A ±J spin glass on the kagome lattice, repeating every 12 sites

The infinite kagome lattice consists of the integer points (x, y) with x and y not both even, with metric R² = x² + xy + y². Spins σ = ±1 have H = −Σ J σσ′, with bonds on the pairs at R² = 1. The couplings have periods (4,0) and (0,4). A cell's sites are a (1,0), b (3,0), c (0,1), d (1,1), e (2,1), f (3,1), g (1,2), h (3,2), i (0,3), j (1,3), k (2,3), l (3,3). Two letters name a bond, which may cross into the next cell. Unless listed, J = 1.

Sample 1: J = −1 on ac, aj, bi, bl, dg, ef, ij.
Sample 2: J = −1 on dg, eg, ij.
Sample 3: J = −1 on ad, aj, bi, de, fh, gi, kl.
Sample 4: J = −1 on aj, ak, ch, gj, hl, il.

Bound each sample's ground-state energy per cell, E₀, over all configurations of the infinite lattice.

Per cell, E = −S + 2W, where S is the sum of the strengths |J|, and W is that sum over the broken (positive) terms. A loop with a negative product of J is frustrated: it must break a bond. If such loops are weighted so that those through each term add to at most its strength, their total weight is at most W. Those tried here repeat no letter, and loops must close in the infinite lattice.

Sample 1 has S = 24. Its shortest candidates have 3 terms (acd, ajk, bef, deg, gij), and the best weights give W ≥ 5.
The certificate puts weight 1 on acd, ajk, bef, deg, gij. So E₀ ≥ −24 + 2·5 = −14.
Setting σ = +1 only on a, b, d, e breaks ak, bf, cd, eg, ij, so W = 5 and E₀ = −14. A ground state can break terms with spare strength only at zero density, and here these are bi, bl, cf, ch, fh, hk, hl, il, kl.

Sample 2 has S = 24. Its shortest candidate has 3 terms (gij), and the best weights give W ≥ 1. Breaking gi in every cell would pay for it, but gives acfbij no break. Allowing up to 6 terms (4 candidates) gives 3.
The certificate puts weight 1 on acfbij, cdgilh, efhkjg. So E₀ ≥ −24 + 2·3 = −18.
Setting σ = +1 on the whole cell breaks dg, eg, ij, so W = 3 and E₀ = −18. The shortest loops proved 33% of W. Strength is spare on ad, ak, be, bl, de, kl.

Sample 3 has S = 24. Its shortest candidates have 3 terms (acd, ajk, bil, cfh, deg, gij, hkl), and the best weights give W ≥ 7.
The certificate puts weight 1 on acd, ajk, bil, cfh, deg, gij, hkl. So E₀ ≥ −24 + 2·7 = −10.
Setting σ = +1 on the whole cell breaks ad, aj, bi, de, fh, gi, kl, so W = 7 and E₀ = −10. Strength is spare on be, bf, ef.

Sample 4 has S = 24. Its shortest candidates have 3 terms (bil, cfh, gij, hkl), and the best weights give W ≥ 4.
The certificate puts weight 1 on bil, cfh, gij, hkl. So E₀ ≥ −24 + 2·4 = −16.
Setting σ = +1 only on j, k, l breaks bl, ch, hk, ij, so W = 4 and E₀ = −16. Strength is spare on ac, ad, aj, ak, be, bf, cd, de, dg, ef, eg, jk.

All this took 0.1 s.